Temple's inequality for the spin-3/2 XXZ model on an open chain of four sites

The bonds ⟨ij⟩ are 1–2, 2–3, 3–4. H = Σ J [SᵢˣSⱼˣ + SᵢʸSⱼʸ + Δ SᵢᶻSⱼᶻ], in the sector whose total Sᶻ is N below its maximum. Enclose the lowest eigenvalue E₀ for
  (a) N = 2; J = 4; Δ = −1/2
  (b) N = 2; J = 4; Δ = 4
  (c) N = 2; J = 4 on 2–3 and 8 elsewhere; Δ = −1/2

Bounds on energies and overlaps are rounded outwards (lower ones down, upper ones up). Percentages come from the rounded numbers as printed.

(a) Turn sites 1 and 3 by π about z, which reverses the sign of the transverse terms (Marshall). Label each site by its number m of steps down from Sᶻ = 3/2, and write each coefficient as ψ times the root of the product of the binomial coefficients C(3, m). No off-diagonal element is positive, so by Perron–Frobenius some ground state is nonnegative and has every symmetry. Up to the site permutation (1 4)(2 3), the amplitudes (with their weights) are ψ₁ on 2000 (6), ψ₂ on 1100 (18), ψ₃ on 1010 (18), ψ₄ on 1001 (9), ψ₅ on 0200 (6), ψ₆ on 0110 (9). The weight w counts the configurations that share an amplitude, times that product. H is symmetric for the squared norm Σ wψ², and ⟨H⟩ = Σ wψ(Hψ)/Σ wψ². On the amplitudes, H acts as
  (Hψ)₁ = −(15/2)ψ₁ − 12ψ₂
  (Hψ)₂ = −4ψ₁ − (13/2)ψ₂ − 6ψ₃ − 4ψ₅
  (Hψ)₃ = −6ψ₂ − (9/2)ψ₃ − 6ψ₄ − 6ψ₆
  (Hψ)₄ = −12ψ₃ − (15/2)ψ₄
  (Hψ)₅ = −12ψ₂ − (3/2)ψ₅ − 12ψ₆
  (Hψ)₆ = −12ψ₃ − 8ψ₅ − (7/2)ψ₆

Delete row and column 3. What is left maps (5, 4, 1, 5, 3) to (−171/2, −66, −15/2, −183/2, −101/2), so none of its levels is below the smallest entry-by-entry ratio of the second vector to the first (Barta). By interlacing, the second level of these equations is at least β = −183/10. Then ⟨(H − E₀)(H − β)⟩ ≥ 0 gives E₀ ≥ ⟨H⟩ − σ²/(β − ⟨H⟩), for a state of variance σ² with ⟨H⟩ < β (Temple), while E₀ ≤ ⟨H⟩.

ψ = (2, 3, 3, 3, 4, 4) has Hψ = (−51, −123/2, −147/2, −117/2, −90, −82), and
  ⟨ψ|ψ⟩ = 24 + 162 + 162 + 81 + 96 + 144 = 669
  ⟨ψ|Hψ⟩ = −612 − 3321 − 3969 − 3159/2 − 2160 − 2952 = −29187/2
  ⟨Hψ|Hψ⟩ = 15606 + 136161/2 + 194481/2 + 123201/4 + 48600 + 60516 = 1283373/4
So ⟨H⟩ = (−29187/2)/669 = −9729/446 ≤ −21.8139 and σ² = (1283373/4)/669 − ((29187/2)/669)² ≈ 3.7400. In terms of the three sums, Temple's bound is (β⟨ψ|Hψ⟩ − ⟨Hψ|Hψ⟩)/(β⟨ψ|ψ⟩ − ⟨ψ|Hψ⟩), so E₀ ≥ [−(183/10)·(−29187/2) − 1283373/4]/[−(183/10)·669 + 29187/2] ≥ −22.8783.

ψ = (10, 12, 13, 11, 16, 15) has Hψ = (−219, −260, −573/2, −477/2, −348, −673/2), and
  ⟨ψ|ψ⟩ = 600 + 2592 + 3042 + 1089 + 1536 + 2025 = 10884
  ⟨ψ|Hψ⟩ = −13140 − 56160 − 67041 − 47223/2 − 33408 − 90855/2 = −238788
  ⟨Hψ|Hψ⟩ = 287766 + 1216800 + 2954961/2 + 2047761/4 + 726624 + 4076361/4 = 5239701
So ⟨H⟩ = −238788/10884 ≤ −21.9393 and σ² = 5239701/10884 − (238788/10884)² ≈ 0.0776. Then E₀ ≥ [−(183/10)·(−238788) − 5239701]/[−(183/10)·10884 + 238788] ≥ −21.9607. This state's squared overlap with the ground state is at least (β − ⟨H⟩)/(β − E₀) (Eckart), and so by the lower bound at least 0.994.

Hence −21.9607 ≤ E₀ ≤ −21.9393, a gap of 0.15% of the trial energy's depth below the best unsymmetrized configuration (at −15/2). Numerically (uncertified) E₀ ≈ −21.9440, so the lower bound has 78% of the slack.

(b) Now
  (Hψ)₁ = 60ψ₁ − 12ψ₂
  (Hψ)₂ = −4ψ₁ + 52ψ₂ − 6ψ₃ − 4ψ₅
  (Hψ)₃ = −6ψ₂ + 36ψ₃ − 6ψ₄ − 6ψ₆
  (Hψ)₄ = −12ψ₃ + 60ψ₄
  (Hψ)₅ = −12ψ₂ + 12ψ₅ − 12ψ₆
  (Hψ)₆ = −12ψ₃ − 8ψ₅ + 28ψ₆

Delete row and column 5. What is left maps (1, 1, 3, 1, 5) to (48, 30, 66, 24, 104), so β = 104/5.

ψ = (0, 0, 0, 0, 3, 1) has Hψ = (0, −12, −6, 0, 24, 4), and
  ⟨ψ|ψ⟩ = 54 + 9 = 63
  ⟨ψ|Hψ⟩ = 432 + 36 = 468
  ⟨Hψ|Hψ⟩ = 2592 + 648 + 3456 + 144 = 6840
So ⟨H⟩ = 468/63 = 52/7 ≤ 7.4286 and σ² = 6840/63 − (468/63)² ≈ 53.3878. Then E₀ ≥ [(104/5)·468 − 6840]/[(104/5)·63 − 468] = 134/39 ≥ 3.4358.

ψ = (0, 1, 1, 0, 10, 4) has Hψ = (−12, 6, 6, −12, 60, 20), and
  ⟨ψ|ψ⟩ = 18 + 18 + 600 + 144 = 780
  ⟨ψ|Hψ⟩ = 108 + 108 + 3600 + 720 = 4536
  ⟨Hψ|Hψ⟩ = 864 + 648 + 648 + 1296 + 21600 + 3600 = 28656
So ⟨H⟩ = 4536/780 = 378/65 ≤ 5.8154 and σ² = 28656/780 − (4536/780)² ≈ 2.9198. Then E₀ ≥ [(104/5)·4536 − 28656]/[(104/5)·780 − 4536] ≥ 5.6205. This state's squared overlap with the ground state is at least 0.987.

Hence 5.6205 ≤ E₀ ≤ 5.8154, a gap of 3.2% of the trial energy's depth below the best unsymmetrized configuration (at 12). Numerically E₀ ≈ 5.7557, so the lower bound has 69% of the slack.

(c) Now
  (Hψ)₁ = −(21/2)ψ₁ − 24ψ₂
  (Hψ)₂ = −8ψ₁ − (23/2)ψ₂ − 6ψ₃ − 8ψ₅
  (Hψ)₃ = −6ψ₂ − (15/2)ψ₃ − 12ψ₄ − 12ψ₆
  (Hψ)₄ = −24ψ₃ − (21/2)ψ₄
  (Hψ)₅ = −24ψ₂ − (9/2)ψ₅ − 12ψ₆
  (Hψ)₆ = −24ψ₃ − 8ψ₅ − (13/2)ψ₆

Delete row and column 3. What is left maps (5, 4, 1, 5, 2) to (−297/2, −126, −21/2, −285/2, −53), so β = −63/2.

ψ = (2, 2, 3, 3, 3, 3) has Hψ = (−69, −81, −213/2, −207/2, −195/2, −231/2), and
  ⟨ψ|ψ⟩ = 24 + 72 + 162 + 81 + 54 + 81 = 474
  ⟨ψ|Hψ⟩ = −828 − 2916 − 5751 − 5589/2 − 1755 − 6237/2 = −17163
  ⟨Hψ|Hψ⟩ = 28566 + 118098 + 408321/2 + 385641/4 + 114075/2 + 480249/4 = 1248669/2
So ⟨H⟩ = −17163/474 = −5721/158 ≤ −36.2088 and σ² = (1248669/2)/474 − (17163/474)² ≈ 6.0798. Then E₀ ≥ [−(63/2)·(−17163) − 1248669/2]/[−(63/2)·474 + 17163] = −75/2 = −37.5.

ψ = (11, 12, 15, 14, 15, 16) has Hψ = (−807/2, −436, −1089/2, −507, −1095/2, −584), and
  ⟨ψ|ψ⟩ = 726 + 2592 + 4050 + 1764 + 1350 + 2304 = 12786
  ⟨ψ|Hψ⟩ = −26631 − 94176 − 147015 − 63882 − 49275 − 84096 = −465075
  ⟨Hψ|Hψ⟩ = 1953747/2 + 3421728 + 10673289/2 + 2313441 + 3597075/2 + 3069504 = 33833457/2
So ⟨H⟩ = −465075/12786 ≤ −36.3737 and σ² = (33833457/2)/12786 − (465075/12786)² ≈ 0.0155. Then E₀ ≥ [−(63/2)·(−465075) − 33833457/2]/[−(63/2)·12786 + 465075] ≥ −36.3770. This state's squared overlap with the ground state is at least 0.999.

Hence −36.3770 ≤ E₀ ≤ −36.3737, a gap of 0.013% of the trial energy's depth below the best unsymmetrized configuration (at −23/2). Numerically E₀ ≈ −36.37455, so the lower bound has 74% of the slack.